Classical Heisenberg spins on the square bilayer, with J₁, J₁′, J₂ and J₃

The infinite square bilayer consists of the integer points (x, y, z) with z = 0 or 1, with metric R² = x² + y² + z². Each site has a classical unit vector S in three dimensions, and H = Σ J Sᵢ·Sⱼ, counting each pair once, with couplings labelled by symmetry class.

class | R² | example | pairs per site
1 | 1 | (0,0,0) to (1,0,0), Δz = 0 | 2
1′ | 1 | (0,0,0) to (0,0,1), Δz = ±1 | 1/2
2 | 2 | (0,0,0) to (1,0,1), Δz = ±1 | 2
3 | 3 | (0,0,0) to (1,1,1) | 2

Bound the ground-state energy per site, E₀, for (J₁, J₁′, J₂, J₃) = (8, 7, −4, −4), (6, 5, 4, −4) and (10, −9, 6, 4).

The Luttinger–Tisza method relaxes |S| = 1 on every site to ⟨|S|²⟩ = 1 on average. The energy is then a quadratic form in Fourier modes, so E₀ ≥ min λ(k), where λ is the lowest eigenvalue of Λ = ½ Σ J e^(ik·r), summed over the separations r from one sublattice to another. Here k·r = ux + vy, and the sublattices are those of (0,0,0) and (0,0,1). The nonzero upper entries are
Λ₁₁ = Λ₂₂ = J₁(cos u + cos v)
Λ₁₂ = (1/2)J₁′ + J₂(cos u + cos v) + 2J₃ cos u cos v

Symmetric points of the zone, with some exact eigenvalues, are:
k₁ = (0°, 0°): (4J₁ − J₁′ − 4J₂ − 4J₃)/2, (4J₁ + J₁′ + 4J₂ + 4J₃)/2
k₂ = (180°, 0°): (J₁′ − 4J₃)/2, (4J₃ − J₁′)/2
k₃ = (180°, 180°): (4J₂ − 4J₁ − J₁′ − 4J₃)/2, (J₁′ + 4J₃ − 4J₁ − 4J₂)/2

For (8, 7, −4, −4), in terms of each class's mean C = ⟨Sᵢ·Sⱼ⟩, the energy per site is E = 16C₁ + (7/2)C₁′ − 8C₂ − 8C₃ ≥ −71/2. A squared sum of the spins a, b, c, … of a cluster is never negative, and averaging it over the cluster's symmetry images constrains these means. Brackets give the classes of its pairs.
On the rectangle a (0,0,0), b (0,1,0), c (1,0,1), d (1,1,1) [ab, cd in class 1; ac, bd in 2; ad, bc in 3], ⟨|c + d − a − b|²⟩ = 4 + 4C₁ − 4C₂ − 4C₃, so L₁ = 1 + C₁ − C₂ − C₃ ≥ 0. So E + 39/2 = 8L₁ + 8(1 + C₁) + (7/2)(1 + C₁′) ≥ 0.
In floating point, λ = 7/2, −23/2, −39/2 at the symmetric points. The least found is −39/2, at k₃.
Collinear spins at azimuth k·r + φ on the site at r (one φ for each sublattice), with k = (180°, 180°), φ = (0°, 180°), all at polar angle 90° (as whenever none is given), have C = (−1, −1, 1, −1) and E = −39/2. So E₀ = −39/2. Relative to the size of the upper bound, the gaps were 82% (bonds) and 0 (squares). The lower bound used only ⟨|S|²⟩ = 1, so it holds for every mode. The uniform mode has eigenvalue 7/2, so at magnetization M, E ≥ −39/2 + 23M², and a field h ≥ 46, which adds −hM, saturates the spins.

For (6, 5, 4, −4), E = 12C₁ + (5/2)C₁′ + 8C₂ − 8C₃ ≥ −61/2.
On the right triangle a (0,0,0), b (1,0,0), c (0,0,1) [ab in 1; ac in 1′; bc in 2], ⟨|a + 2b + c|²⟩ = 6 + 4C₁ + 2C₁′ + 4C₂, so L₂ = 3 + 2C₁ + C₁′ + 2C₂ ≥ 0. So E + 51/2 = (5/2)L₂ + 7(1 + C₁) + 3(1 + C₂) + 8(1 − C₃) ≥ 0.
Here λ = 19/2, −21/2, −51/2 at the symmetric points. The least found is −51/2, at k₃.
Collinear spins with k = (180°, 180°), φ = (0°, 0°) have C = (−1, 1, −1, 1) and E = −51/2. So E₀ = −51/2. The gaps were 20% (bonds) and 0 (squares).

For (10, −9, 6, 4), E = 20C₁ − (9/2)C₁′ + 12C₂ + 8C₃ ≥ −89/2.
On (0,0,0), (0,1,0), (1,0,1) [ab in 1; ac in 2; bc in 3], ⟨|2a + b + c|²⟩ = 6 + 4C₁ + 4C₂ + 2C₃, so L₃ = 3 + 2C₁ + 2C₂ + C₃ ≥ 0.
On the square a (0,0,0), b (1,0,0), c (0,0,1), d (1,0,1) [ab, cd in 1; ac, bd in 1′; ad, bc in 2], ⟨|a + b − c − d|²⟩ = 4 + 4C₁ − 4C₁′ − 4C₂, so L₄ = 1 + C₁ − C₁′ − C₂ ≥ 0. So E + 57/2 = 8L₃ + 4L₄ + (1/2)(1 − C₁′) ≥ 0.
Here λ = 9/2, −25/2, −57/2 at the symmetric points. The least found is −57/2, at k₃.
Collinear spins with k = (180°, 180°), φ = (0°, 0°) have C = (−1, 1, −1, 1) and E = −57/2. So E₀ = −57/2. The gaps were 56% (bonds) and 0 (squares).